Bounds on the magnetization of the site-dependent Hubbard model on a chain with four-rings, pentagons and four sites per cell at n = 3/4

Spin-½ electrons move on an infinite one-dimensional lattice with sites A, B, C and D in each cell. Each cell's bonds, with the far end's cell offset in brackets, are of four types:
  α: A–C, A–D
  β: B–C, B–D
  γ: A–A(1)
  δ: B–C(1), D–B(1)
Coordination numbers are 4 for A and B, and 3 for C and D.

  H = −Σ_bonds t T_ij + Σ_sites U d_i,

with T_ij = Σ_σ (c†_iσ c_jσ + h.c.), n_i = n_i↑ + n_i↓ and d_i = n_i↑ n_i↓. Here t = 1; U = 0 on A; U = 12 on B, C and D. There are n = 3/4 electrons per site, or 3 per cell. Let m be twice the total Sᶻ per site, and e(m) the lowest energy per site at that m. How large can m be in a ground state, with and without a field term −b m?

Bounds are rounded outwards (lower ones down, upper ones up), the lines' intercepts down and trial values Φ up; a tiny safety margin can shift even round values. Percentages come from the printed numbers, and the percentage of saturation is rounded up.

Lower bounds come from Anderson's argument. In a symmetry-averaged state equivalent terms have equal means, so one cell of H − μ Σ n_i − 2bSᶻ has the same mean as any cluster operator h with the same total coefficient for each type of term. That mean is at least the lowest level of h over all particle numbers, or the sum of these if several clusters share h. The equivalent sites are C ~ D. The coefficients are optimized on the sites A0 B0 D0 B1 (I) and A0 C0 D0 A1 (II), and then on A0 B0 C0 D0 A1 B1 C1, there with T_ij and S_i·S_j allowed on further pairs (S_i the spin at i), in 4 s a point. Sites are named by position, so B1 is site B of cell 1. Upper bounds are from matrix-product states of bond dimension up to 56. The gap between the two is given relative to the energy 1.084 that the lowest trial state gains over uncorrelated sites, filled at random so as to minimize just the on-site terms. These have energy 0.

At m = 1/12, with sites numbered from 1 as listed, the coefficients on four sites, at μ = 0.47 and b = 0.22, round to
  h on I = −1.12 T_13 − 2 T_23 − 2 T_34 + 6 d_2 + 6 d_4 + 22.5 d_3 − 0.05 n_1 − 0.23 n_2 − 0.24 n_4 − 0.92 n_3 + 0.07 Sᶻ_1 − 0.22 Sᶻ_2 − 0.22 Sᶻ_4 − 0.94 Sᶻ_3.
  h on II = −0.88(T_12 + T_13)/2 − T_14 + 1.5(d_2 + d_3)/2 − 0.29 n_1 − 0.13 n_4 − 0.02(n_2 + n_3)/2 − 0.43 Sᶻ_1 − 0.08 Sᶻ_4 + 0.06(Sᶻ_2 + Sᶻ_3)/2.
With 0, 1, 2, … electrons the lowest levels are about 0.00, −3.94, −5.058, −5.056, −5.047, −3.71, 1.62, 9.04, 31.62 on I; 0.00, −1.51, −2.756, −2.781, −2.781, −2.45, −1.80, −0.69, 0.62 on II. The proved minima give e ≥ [−5.0577 − 2.7812 + 0.47 × 3 + 0.22 × 1/3]/4 ≥ −1.589.

At m = 7/12, the coefficients on four sites, at μ = −0.55 and b = 1.76, round to
  h on I = −1.22 T_13 − 2 T_23 − 2 T_34 + 6 d_2 + 6 d_4 + 18.99 d_3 + 0.17 n_1 + 0.27 n_2 + 0.28 n_4 − 0.14 n_3 − 0.09 Sᶻ_1 − 1.76 Sᶻ_2 − 1.76 Sᶻ_4 − 4.42 Sᶻ_3.
  h on II = −0.78(T_12 + T_13)/2 − T_14 + 5.01(d_2 + d_3)/2 + 0.1 n_1 + 0.28 n_4 + 1.24(n_2 + n_3)/2 − 2.04 Sᶻ_1 − 1.39 Sᶻ_4 − 2.62(Sᶻ_2 + Sᶻ_3)/2.
The levels are about 0.00, −4.64, −5.248, −5.257, −5.250, −3.30, 3.31, 10.47, 32.15 on I; 0.00, −1.81, −1.950, −1.989, −1.987, −1.40, 0.57, 4.35, 8.25 on II. The proved minima give e ≥ [−5.2575 − 1.9890 − 0.55 × 3 + 1.76 × 7/3]/4 ≥ −1.198. A separate certificate, not shown, has less rounded coefficients, and its own minima over all particle numbers give −1.197.

The table's other lower bounds, including all those on 7 sites, come from separate certificates that are not shown. Unless stated otherwise, what follows uses the better lower bound in each row. Full polarization is m = 3/4. Each certificate holds at every m, as a line of slope b below e(m).
m | lower bound, 4 sites | lower bound, 7 sites | upper bound | gap | the better bound's line
0 | −1.598 | −1.280 | −1.084 | 18% | −1.28
1/12 | −1.589 | −1.280 | −1.077 | 19% | −1.281 + 0.008m
1/4 | −1.523 | −1.272 | −1.048 | 21% | −1.3 + 0.111m
5/12 | −1.414 | −1.227 | −1.002 | 21% | −1.377 + 0.358m
1/2 | −1.336 | −1.180 | −0.964 | 20% | −1.865 + 1.369m
7/12 | −1.197 | −1.042 | −0.892 | 14% | −2.084 + 1.785m
3/4 | −0.876 | −0.725 | −0.643 | 7.6% | –
At full polarization any large enough b will do, so no line is listed.

Without a field, no line may lie above a trial energy at the ground state's m. Here the state with m = 0 reaches −1.084, so m ≤ (−1.084 + 2.084)/1.785 ≤ 0.57. That is 76% of saturation at most. By convexity and spin reversal e(0) is the minimum, so full polarization costs at least −0.725 + 1.084 = 0.359 and at most −0.643 + 1.280 = 0.637 per site. To beat the state with m = 7/12, saturation needs b ≥ (−0.725 + 0.892)/(1/6) ≥ 1.002.

In a field, m minimizes e − bm. A line a + sm and a trial value Φ of e − bm then require a + (s − b)m ≤ Φ.
  At b = 0.4 the state with m = 5/12 reaches −1.168, so m ≤ (−1.168 + 2.084)/(1.785 − 0.4) ≤ 0.67.
  At b = 0.7 the state with m = 1/2 reaches −1.314, so m ≥ (−1.314 + 1.280)/(0 − 0.7) ≥ 0.04 and m ≤ (−1.314 + 2.084)/(1.785 − 0.7) ≤ 0.71.
  At b = 1.1 the state with m = 7/12 reaches −1.533, so m ≥ (−1.533 + 1.300)/(0.111 − 1.1) ≥ 0.23.
  At b = 1.4 the state with m = 7/12 reaches −1.708, so m ≥ (−1.708 + 1.377)/(0.358 − 1.4) ≥ 0.31.

Convexity also brackets the field that holds a given m between chords (lower limits under 0.01 are left out):
  m = 1/12: b ≤ (−0.964 + 1.280)/(5/12) ≤ 0.76
  m = 1/4: b ≤ (−0.892 + 1.272)/(1/3) ≤ 1.14
  m = 5/12: b ≤ (−0.643 + 1.227)/(1/3) ≤ 1.76
  m = 1/2: b ≤ (−0.643 + 1.180)/0.25 ≤ 2.15
  m = 7/12: b ≥ (−1.042 + 1.084)/(7/12) ≥ 0.07 and b ≤ (−0.643 + 1.042)/(1/6) ≤ 2.40